Conditions for an energy difference from 2-RDM bounds: 8 electrons in 7 orbitals of dimethyl peroxide with its O3–C4 bond stretched to 2.20 Å

Dimethyl peroxide (C₂H₆O₂, SMILES COOC, with its heavy atoms numbered from the left), with its O3–C4 bond stretched from 1.40 to 2.20 Å. Bond lengths in Å: O2–O3 1.42; C4–H9 1.09. We keep 8 electrons in 7 atom-centred combinations of RHF/6-31G orbitals, and freeze the other 26. They are 1 = s(O3), 2 = sp(O2→O3), 3 = sp(O3→O2), 4 = sp(C4→H9), 5 = s(H9), 6 = p(O3→C4), 7 = sp(C4→O3).

H = Σ h_pq E_pq + ½ Σ (pq|rs)(E_pq E_rs − δ_qr E_ps), where E_pq = a_p†a_q + b_p†b_q, and a and b annihilate up and down electrons. Our bounds are for this finite model, defined by these rounded integrals, with h_pq = h_qp, (pq|rs) = (qp|rs) = (rs|pq) and all others zero. Repulsion integrals under 5 were replaced by their mean field. All energies are in millihartree.
h11 = −4376, h22 = −2939, h33 = −4096, h44 = −2582, h55 = −2086, h66 = −3970, h77 = −2638, h12 = −192, h13 = −265, h14 = 7, h15 = −12, h16 = −241, h17 = −51, h23 = −349, h25 = −5, h26 = −76, h27 = −7, h34 = −8, h35 = 4, h36 = −72, h37 = −16, h45 = −425, h46 = 10, h47 = −142, h56 = −11, h57 = −22, h67 = −54
(11|11) = 855, (11|22) = 365, (11|33) = 761, (11|44) = 220, (11|55) = 175, (11|66) = 728, (11|77) = 266, (22|22) = 944, (22|33) = 480, (22|44) = 181, (22|55) = 159, (22|66) = 389, (22|77) = 210, (33|33) = 924, (33|44) = 225, (33|55) = 180, (33|66) = 754, (33|77) = 271, (44|44) = 796, (44|55) = 491, (44|66) = 256, (44|77) = 593, (55|55) = 826, (55|66) = 197, (55|77) = 359, (66|66) = 822, (66|77) = 316, (77|77) = 623
(12|12) = 6, (13|13) = 114, (16|16) = 117, (23|23) = 11, (36|36) = 57, (45|45) = 13, (47|47) = 62, (57|57) = 6, (67|67) = 7
(11|12) = 26, (11|13) = −36, (11|16) = −43, (11|17) = 8, (11|23) = −16, (11|26) = 5, (11|36) = −28, (11|37) = 8, (11|46) = −6, (11|47) = 14, (11|57) = 8, (11|67) = −17, (22|12) = −42, (22|13) = 72, (22|17) = 6, (22|26) = −9, (22|27) = −10, (22|36) = 20, (22|37) = 6, (22|47) = 13, (22|57) = 5, (33|12) = 13, (33|13) = 79, (33|16) = 6, (33|17) = 7, (33|26) = 6, (33|36) = 20, (33|37) = 9, (33|46) = −5, (33|47) = 17, (33|57) = 8, (33|67) = −17, (44|13) = −8, (44|16) = 28, (44|17) = −14, (44|26) = 5, (44|45) = 6, (44|47) = 11, (44|67) = −15, (55|16) = 17, (55|17) = −7, (55|45) = 26, (55|57) = −24, (55|67) = −5, (66|12) = 16, (66|13) = 17, (66|16) = 62, (66|23) = −7, (66|26) = 9, (66|36) = 22, (66|37) = 5, (66|46) = −5, (66|47) = 21, (66|57) = 10, (66|67) = −11, (77|13) = −12, (77|16) = 40, (77|17) = −13, (77|26) = 6, (77|45) = −11, (77|47) = 23, (77|57) = 12
(12|13) = −11, (13|16) = −25, (13|23) = 14, (13|36) = 17, (16|17) = −7, (16|26) = 6, (16|36) = 25, (16|67) = 6, (46|47) = −5

Let Δ be the energy of the lowest doublet with 9 electrons less that of the lowest singlet with 8, which is the energy of attaching an electron within these orbitals. The difference of two lower bounds only estimates Δ. A rigorous window takes each lower bound against the other state's upper bound, so its width is the sum of the two gaps. Which conditions narrow it? The variational 2-RDM (two-electron reduced density matrix) lower bound, or bootstrap, is a semidefinite program. Its unknowns are the one- and two-body moments (expectation values), and it minimizes ⟨H⟩ under conditions that the true state meets. The moments that it finds, the minimizer, need not be those of any state. They can be taken real, and averaged over spin rotations. For an open shell, averaging over rotations makes the program smaller but the bound weaker. We start with the sum rules ⟨N⟩ = 8, ⟨E_pq N⟩ = 8⟨E_pq⟩ and ⟨S²⟩ = 0 for the singlet, or ⟨N⟩ = 9, ⟨E_pq N⟩ = 9⟨E_pq⟩ and ⟨S²⟩ = ¾ for the doublet, and with ⟨O†O⟩ ≥ 0 for every O that removes two electrons (the P condition), adds two (Q) or moves one (G). At each step we try further conditions, going on to larger ones, up to a limit, if none gains much. We shortlist them by their results, and from that list keep for both states the cheapest that narrows the window at least three quarters as much as the best. Where a cost differs between the states we give the larger.

For orbital 1, say, α1 = a1†a1, β1 = b1†b1, α1′ = 1 − α1, n1 = E11, q1 = n1 − 1, S1 is its spin, and s1 projects on single occupation. Numbers are computed in floating point unless they are called proved. Proved bounds are rounded outwards. Unproved energies and gains can be off by 1 in their last digit, as we round them so that they add up. Working uses the printed numbers, an expectation value given without working uses the unrounded moments, and a 0 may be a small number rounded.

The upper bounds come from trial states. Their main configurations are given as the number of electrons in each orbital, with their weights rounded down.
With 8 electrons, the lowest singlet eigenvector is at −17824.109, with 2111111 26.5%, 2112011 11.6%, 2111120 9.2%, 2021111 7.3%, 2110211 6.9%, 2201111 6.6%.
With 9 electrons, the lowest doublet eigenvector is at −17710.823, with 2111121 27.7%, 2201121 14.1%, 2112021 10.4%, 2110221 8.4%, 2111112 7.6%, 2202021 5.4%.
They put Δ at 113.286.

Step 1. P, Q and G leave gaps of 8.468 and 5.749. So the difference of the two lower bounds has an error of +2.719, and the window on Δ has width 14.217.

We look at the singlet. We show a few of the moments, rounded, in units of 10⁻⁴. We mostly pick ones that differ a lot from the trial state's, or that a test below depends on.
moment | meaning | trial state | minimizer
s5 | s(H9) singly occupied | 5820 | 5912
q4q7 | excess electrons in sp(C4→H9) times excess electrons in sp(C4→O3) | −534 | −639
S3·S6 | spin correlation of sp(O3→O2) and p(O3→C4) | 224 | 392
S3·S7 | spin correlation of sp(O3→O2) and sp(C4→O3) | −271 | −437
E31² | a pair from s(O3) to sp(O3→O2) | −301 | −369
E76q4 | an electron from p(O3→C4) to sp(C4→O3), times excess electrons in sp(C4→H9) | 1064 | 1222
E76q5 | an electron from p(O3→C4) to sp(C4→O3), times excess electrons in s(H9) | −1056 | −960
Against the trial state, the minimizer changes the terms of H that move no electrons by −15.79. Among the others, it saves most on moving a pair from s(O3) to sp(O3→O2) (−0.77), then a pair from sp(C4→H9) to sp(C4→O3) (−0.74), then a pair from sp(O3→O2) to p(O3→C4) (−0.58).

To find the numbered tests, we scan thousands of simple inequalities at the minimizer, and pick a few that it breaks, favouring short ones with a large estimated gain.

Erdahl's T2 condition is ⟨O†O + OO†⟩ ≥ 0 for any sum O of products of a creator followed by two annihilators. The three-body terms cancel.
(1) This tests the amplitude for moving an electron from p(O3→C4) to sp(C4→O3) with the T2 operators u = b6†a4a5 and v = b7†a4a5, writing (u,v) for ⟨u†v + vu†⟩.
(u,u) = ⟨α4α5β6′ + α4′α5′β6⟩ = ⟨β6 + α4α5 − α4β6 − α5β6⟩ = 6277 + 15 − 3700 − 2611 = −19, which is already impossible
(v,v) = ⟨α4α5β7′ + α4′α5′β7⟩ = ⟨β7 + α4α5 − α4β7 − α5β7⟩ = 3791 + 15 − 1968 − 1796 = 42
(u,v) = ⟨b7†b6 − b7†b6α4 − b7†b6α5⟩ = 3910 − 2237 − 1742 = −69
For O = 2u + v, (O,O) = 4(−19) + 42 + 4(−69) = −310, which is impossible. The trial state gives 23.8.

(2) X = α4 + β4 + α5 + β5 + β7 − 2 takes integer values, so X(X − 1) ≥ 0.
⟨½X(X − 1)⟩ = ⟨3 − 2 α4 − 2 β4 − 2 α5 − 2 β5 − 2 β7 + α4β4 + α4α5 + β4α5 + α4β5 + β4β5 + α4β7 + β4β7 + α5β5 + α5β7 + β5β7⟩ = 30000 − 2(5644) − 2(5644) − 2(4356) − 2(4356) − 2(3791) + 2707 + 15 + 2947 + 2947 + 15 + 1968 + 2147 + 1401 + 1796 + 1615 = −24, which is impossible. The trial state gives 5.1.

We look at the doublet.
moment | meaning | trial state | minimizer
q4q7 | excess electrons in sp(C4→H9) times excess electrons in sp(C4→O3) | −117 | −220
S4·S7 | spin correlation of sp(C4→H9) and sp(C4→O3) | 249 | 456
S5·S7 | spin correlation of s(H9) and sp(C4→O3) | −280 | −498
E36² | a pair from p(O3→C4) to sp(O3→O2) | −242 | −423
E74² | a pair from sp(C4→H9) to sp(C4→O3) | −53 | −219
Against the trial state, the minimizer changes the terms of H that move no electrons by −7.65. Among the others, it saves most on moving a pair from p(O3→C4) to sp(O3→O2) (−1.04), then a pair from sp(C4→H9) to sp(C4→O3) (−1.03), then an electron from p(O3→C4) to sp(C4→O3) (−0.99).

T1 is like T2, but for products of three annihilators.
(3) This tests the amplitude for moving an electron from sp(C4→H9) to sp(C4→O3) with the T1 operators u = a4a5b7, v = a4b5a7 and w = a5a7b7.
(u,u) = ⟨α4α5β7 + α4′α5′β7′⟩ = ⟨1 − α4 − α5 − β7 + α4α5 + α4β7 + α5β7⟩ = 17
(v,v) = ⟨α4β5α7 + α4′β5′α7′⟩ = ⟨1 − α4 − β5 − α7 + α4β5 + α4α7 + β5α7⟩ = 3270
(w,w) = ⟨α5α7β7 + α5′α7′β7′⟩ = ⟨1 − α5 − α7 − β7 + α5α7 + α5β7 + α7β7⟩ = 1182
(u,v) = ⟨−a5†b7†b5a7⟩ = −332
(u,w) = ⟨a7†a4 − a7†a4α5 − a7†a4β7⟩ = −124
(v,w) = ⟨−a5†b7†b5a4⟩ = 212
For O = 10u + v + w, (O,O) = 100(17) + 3270 + 1182 + 20(−332) + 20(−124) + 2(212) = −2544, which is impossible. The trial state gives 1152.

Braces limit O to some orbitals. Three sets in braces give the orbitals for each of O's three factors. Doublet or quartet limits O to that spin. We can ask that a few orbitals have a positive reduced density matrix, with only the electron numbers and spins that the other orbitals can complete. Its higher moments are new unknowns, shared with any other condition on those orbitals.
A condition's cost is its number of Lagrange multipliers: one for an equation or inequality, and r(r + 1)/2 for each spin block with r rows, which makes 3724 for P, Q and G. Its gain is the rise in the bound when we add it and solve again.
To search for good orbitals for a type of condition, we estimate the gains of many choices for one state, solve with up to three of the most promising, and list the best for that state. Other candidates may just take the orbitals of a numbered test. In all we solve with 11 conditions, and list 9.
condition | cost | singlet's gain | doublet's gain | error | width
(1) with any coefficients | 3 | 1.630 | 0.001 | +1.090 | 12.586
T1 on {4,5,7} | 37 | 2.474 | 1.590 | +1.835 | 10.153
T1 on {4,5}{5,7}{4,5,6} | 101 | 3.074 | 1.473 | +1.118 | 9.670
density matrix of {4,5,7} | 105 | 2.876 | 2.369 | +2.212 | 8.972
quartet T2 on {6,7}†{2,4,5,6,7}{3,4,5,6,7} | 465 | 2.004 | 0.068 | +0.783 | 12.145
quartet T1 | 630 | 1.938 | 0.129 | +0.910 | 12.150
doublet T2 on {4,5,6,7}†{4,5,7}{4,5,7} | 666 | 2.249 | 0.969 | +1.439 | 10.999
T2 on {3,6,7}†{2,3}{1,2,3,7} | 786 | 2.603 | 0.352 | +0.468 | 11.262
density matrix of {4,5,6,7} | 902 | 3.513 | 2.714 | +1.920 | 7.990
We keep the density matrix of {4,5,7}, and the gaps become 5.592 and 3.380.

Step 2. The singlet has the larger gap.
moment | meaning | trial state | minimizer
q3q6 | excess electrons in sp(O3→O2) times excess electrons in p(O3→C4) | −377 | −479
S2·S3 | spin correlation of sp(O2→O3) and sp(O3→O2) | −4778 | −4815
S3·S6 | spin correlation of sp(O3→O2) and p(O3→C4) | 224 | 417
S3·S7 | spin correlation of sp(O3→O2) and sp(C4→O3) | −271 | −462
E31² | a pair from s(O3) to sp(O3→O2) | −301 | −359

The negative eigenvalues of the whole T1 matrix, over spin orbitals, add up to −1724 in those units, with most weight on products of the orbitals 236 (9%), 367 (7%), 237 (6%) and 267 (6%). Those of T2 add up to −8305, led by 7†23 (3%), 6†67 (3%), 7†26 (3%) and 6†37 (3%).

(4) This tests the amplitude for moving an electron from sp(O2→O3) to sp(C4→O3) with the T2 operators u = b3†a3a7, v = b2†a2a7 and w = b3†a2a3.
(u,u) = ⟨α3β3′α7 + α3′β3α7′⟩ = ⟨β3 − α3β3 + α3α7 − β3α7⟩ = 2928
(v,v) = ⟨α2β2′α7 + α2′β2α7′⟩ = ⟨β2 − α2β2 + α2α7 − β2α7⟩ = 3503
(w,w) = ⟨α2α3β3′ + α2′α3′β3⟩ = ⟨β3 + α2α3 − α2β3 − α3β3⟩ = 26
(u,v) = ⟨−a2†b3†b2a3⟩ = −3210
(u,w) = ⟨−a7†a2α3 + a7†a2β3⟩ = −233
(v,w) = ⟨−a7†b3†b2a3⟩ = 233
For O = 8u + 7v + 6w, (O,O) = 64(2928) + 49(3503) + 36(26) + 112(−3210) + 96(−233) + 84(233) = −2341, which is impossible. The trial state gives 1386.

(5) This tests the amplitude for moving an electron from sp(O2→O3) to sp(C4→O3) with the T1 operators u = a2a3b6, v = a2b3a6 and w = a3b6a7.
(u,u) = ⟨α2α3β6 + α2′α3′β6′⟩ = ⟨1 − α2 − α3 − β6 + α2α3 + α2β6 + α3β6⟩ = 21
(v,v) = ⟨α2β3α6 + α2′β3′α6′⟩ = ⟨1 − α2 − β3 − α6 + α2β3 + α2α6 + β3α6⟩ = 2942
(w,w) = ⟨α3β6α7 + α3′β6′α7′⟩ = ⟨1 − α3 − β6 − α7 + α3β6 + α3α7 + β6α7⟩ = 3208
(u,v) = ⟨−a3†b6†b3a6⟩ = 278
(u,w) = ⟨−a7†a2 + a7†a2α3 + a7†a2β6⟩ = 199
(v,w) = 0
For O = 13u − v − w, (O,O) = 169(21) + 2942 + 3208 − 26(278) − 26(199) + 2(0) = −2703, which is impossible. The trial state gives 3968.

We solve with 15 conditions, and list 8.
condition | cost | singlet's gain | doublet's gain | error | width
T1 on {2,3,6,7} | 220 | 0.907 | 0.096 | +1.401 | 7.969
T2 on {2,3,7} | 423 | 0.530 | 0.040 | +1.722 | 8.402
quartet T2 on {2,3,7}†{2,4,6,7}{3,4,6,7} | 465 | 1.119 | 0.113 | +1.206 | 7.740
quartet T1 | 630 | 0.597 | 0.191 | +1.806 | 8.184
T2 on {2,3,6,7}†{2,3,7}{2,3,7} | 744 | 1.006 | 0.141 | +1.347 | 7.825
T1 on {1,2,7}{1,3,6,7}{2,3,6,7} | 796 | 1.874 | 0.448 | +0.786 | 6.650
doublet T2 on {1,2,3,6,7}†{2,3}{6,7} | 820 | 0.872 | 0.073 | +1.413 | 8.027
density matrix of {2,3,6,7} | 902 | 2.021 | 0.966 | +1.157 | 5.985
We keep T1 on {1,2,7}{1,3,6,7}{2,3,6,7}, and the gaps become 3.718 and 2.932.

Step 3. The singlet has the larger gap.
moment | meaning | trial state | minimizer
q4q7 | excess electrons in sp(C4→H9) times excess electrons in sp(C4→O3) | −534 | −581
S4·S6 | spin correlation of sp(C4→H9) and p(O3→C4) | −174 | −237
S5·S7 | spin correlation of s(H9) and sp(C4→O3) | −174 | −238
E31 | an electron from s(O3) to sp(O3→O2) | 124 | 129
E31² | a pair from s(O3) to sp(O3→O2) | −301 | −362

(6) This tests the amplitude for moving an electron from p(O3→C4) to sp(C4→O3) with the T1 operators u = a4a5a7 and v = a4a5a6.
(u,u) = ⟨α4α5α7 + α4′α5′α7′⟩ = ⟨1 − α4 − α5 − α7 + α4α5 + α4α7 + α5α7⟩ = 10000 − 5638 − 4368 − 3852 + 20 + 2173 + 1665 = 0
(v,v) = ⟨α4α5α6 + α4′α5′α6′⟩ = ⟨1 − α4 − α5 − α6 + α4α5 + α4α6 + α5α6⟩ = 10000 − 5638 − 4368 − 6213 + 20 + 3484 + 2719 = 4
(u,v) = ⟨−a7†a6 + a7†a6α4 + a7†a6α5⟩ = −3962 + 2276 + 1694 = 8
For O = 2u − v, (O,O) = 4(0) + 4 − 4(8) = −28, which is impossible. The trial state gives 0.6.

We solve with 27 conditions, and list 11. From a long list like this one we also drop some at random, but never the best of all for that state.
condition | cost | singlet's gain | doublet's gain | error | width
T1 on {4,5}{1,5,7}{3,4,7} | 396 | 0.553 | 0.281 | +0.514 | 5.816
quartet T1 | 630 | 0.389 | 0.204 | +0.601 | 6.057
T1 on {1,4,5,6,7} | 875 | 0.667 | 0.361 | +0.480 | 5.622
density matrix of {4,5,6,7} | 902 | 0.463 | 0.363 | +0.686 | 5.824
doublet T2 on {2,3,4,5,6,7}†{4,5}{4,7} | 903 | 0.091 | 0.114 | +0.809 | 6.445
density matrices of {1,2,3,7} and {2,3,6,7} | 1804 | 1.000 | 0.911 | +0.697 | 4.739
T2 on {1,2,3,6,7}†{2,3}{1,2,3,6} | 2155 | 0.400 | 0.156 | +0.542 | 6.094
T1 on {1,3,4,5,6,7} | 2695 | 0.983 | 0.691 | +0.494 | 4.976
T2 on {1,2,3,4,6,7}†{2,3}{1,2,3,6,7} | 5559 | 0.803 | 0.672 | +0.655 | 5.175
all of T1 | 6958 | 1.400 | 0.986 | +0.372 | 4.264
T2 on {2,3,4,6,7}†{2,3,7}{1,2,3,5,6,7} | 11010 | 1.033 | 0.820 | +0.573 | 4.797
We keep the density matrices of {1,2,3,7} and {2,3,6,7}, and the gaps become 2.718 and 2.021.

Step 4. The singlet has the larger gap.
moment | meaning | trial state | minimizer
q4q7 | excess electrons in sp(C4→H9) times excess electrons in sp(C4→O3) | −534 | −584
S5·S6 | spin correlation of s(H9) and p(O3→C4) | 146 | 203
S5·S7 | spin correlation of s(H9) and sp(C4→O3) | −174 | −240
E51 | an electron from s(O3) to s(H9) | 215 | 354
E31² | a pair from s(O3) to sp(O3→O2) | −301 | −332

(7) This tests the amplitude for moving an electron from p(O3→C4) to sp(C4→O3) with the T1 operators u = a4a5a7, v = a4a5a6 and w = a4a6a7.
(u,u) = ⟨α4α5α7 + α4′α5′α7′⟩ = ⟨1 − α4 − α5 − α7 + α4α5 + α4α7 + α5α7⟩ = 0
(v,v) = ⟨α4α5α6 + α4′α5′α6′⟩ = ⟨1 − α4 − α5 − α6 + α4α5 + α4α6 + α5α6⟩ = 8
(w,w) = ⟨α4α6α7 + α4′α6′α7′⟩ = ⟨1 − α4 − α6 − α7 + α4α6 + α4α7 + α6α7⟩ = 51
(u,v) = ⟨−a7†a6 + a7†a6α4 + a7†a6α5⟩ = 9
(u,w) = ⟨−a6†a5 + a6†a5α4 + a6†a5α7⟩ = −6
(v,w) = ⟨a7†a5 − a7†a5α4 − a7†a5α6⟩ = 5
For O = 9u − 6v + w, (O,O) = 81(0) + 36(8) + 51 − 108(9) + 18(−6) − 12(5) = −801, which is impossible. The trial state gives 41.

We solve with 10 conditions, and list 7.
condition | cost | singlet's gain | doublet's gain | error | width
(7) with any coefficients | 6 | 0.137 | 0.060 | +0.620 | 4.542
quartet T1 | 630 | 0.280 | 0.208 | +0.625 | 4.251
density matrix of {4,5,6,7} | 902 | 0.593 | 0.344 | +0.448 | 3.802
T1 on {1,4,7}{3,4,5,7}{1,4,5,6,7} | 1730 | 0.875 | 0.624 | +0.446 | 3.240
T1 on {1,3,4,5,6,7} | 2695 | 0.952 | 0.681 | +0.426 | 3.106
T2 on {3,4,5,6,7}†{5,7}{1,4,5,6} | 3480 | 0.536 | 0.162 | +0.323 | 4.041
T2 on {2,3,4,5,6,7}†{1,4,5,7}{4,5,6,7} | 11421 | 0.730 | 0.288 | +0.255 | 3.721
We keep T1 on {1,4,7}{3,4,5,7}{1,4,5,6,7}, and the gaps become 1.843 and 1.397.

Step 5. The singlet has the larger gap.
moment | meaning | trial state | minimizer
S2·S4 | spin correlation of sp(O2→O3) and sp(C4→H9) | 7 | −16
S2·S5 | spin correlation of sp(O2→O3) and s(H9) | −6 | 19
S3·S5 | spin correlation of sp(O3→O2) and s(H9) | 8 | −15
E74 | an electron from sp(C4→H9) to sp(C4→O3) | 361 | 394
E31² | a pair from s(O3) to sp(O3→O2) | −301 | −318

We solve with 7 conditions, and list 5.
condition | cost | singlet's gain | doublet's gain | error | width
quartet T1 | 630 | 0.035 | 0.041 | +0.452 | 3.164
doublet T2 on {2,3,4,5,6,7}†{4,5,7}{4,5,6,7} | 4095 | 0.059 | 0.049 | +0.436 | 3.132
T2 on {2,3,4,5,6,7}†{4,6,7}{5,6,7} | 4236 | 0.058 | 0.035 | +0.423 | 3.147
all of T1 | 6958 | 0.284 | 0.295 | +0.457 | 2.661
quartet T2 | 10878 | 0.632 | 0.331 | +0.145 | 2.277
We keep quartet T2, and the gaps become 1.211 and 1.066.

Step 6. The singlet has the larger gap.
moment | meaning | trial state | minimizer
q2q4 | excess electrons in sp(O2→O3) times excess electrons in sp(C4→H9) | 85 | 136
q2q5 | excess electrons in sp(O2→O3) times excess electrons in s(H9) | −89 | −147
q3q5 | excess electrons in sp(O3→O2) times excess electrons in s(H9) | 85 | 135
E74 | an electron from sp(C4→H9) to sp(C4→O3) | 361 | 374
E76 | an electron from p(O3→C4) to sp(C4→O3) | 7932 | 7940

condition | cost | singlet's gain | doublet's gain | error | width
all of T1 | 6958 | 0.062 | 0.113 | +0.196 | 2.102
T2 on {1,2,3,5,6,7}†{6,7}{1,2,3,4,5,6,7} | 12651 | 0.344 | 0.078 | −0.121 | 1.855
T2 on {1,2,3,4,5,6,7}†{3,4,7}{3,4,5,6,7} | 12894 | 0.001 | 0.045 | +0.189 | 2.231
doublet T2 on {1,2,3,4,6,7}†{2,6,7}{1,2,3,4,6,7} | 13203 | 0.180 | 0.151 | +0.116 | 1.946
We keep T2 on {1,2,3,5,6,7}†{6,7}{1,2,3,4,5,6,7}, and the gaps become 0.867 and 0.988.

T2′ extends T2 by letting each of its two squares add its own single annihilators, on any of the same orbitals, to O.
For comparison, P, Q and G would leave 2.351 and 2.323 with all of T1 at a cost of 6958, or 0.240 and 0.181 with all of T2′ at a cost of 74781.

For the member of the multiplet with Sz = S, which S₊ annihilates, instead of the average over rotations, P, Q and G alone would cost 10675 and leave an energy gap of 1.960 for the doublet.

For the conditions that we kept, the Lagrange multipliers write H as a constant plus terms with nonnegative expectation values (a sum-of-squares certificate, too long to print). Rounding them and the trial states, checking in exact arithmetic and rounding the result outwards proves −17824.977 ≤ E(singlet) ≤ −17824.109 and −17711.812 ≤ E(doublet) ≤ −17710.822.
So 112.297 ≤ Δ ≤ 114.155.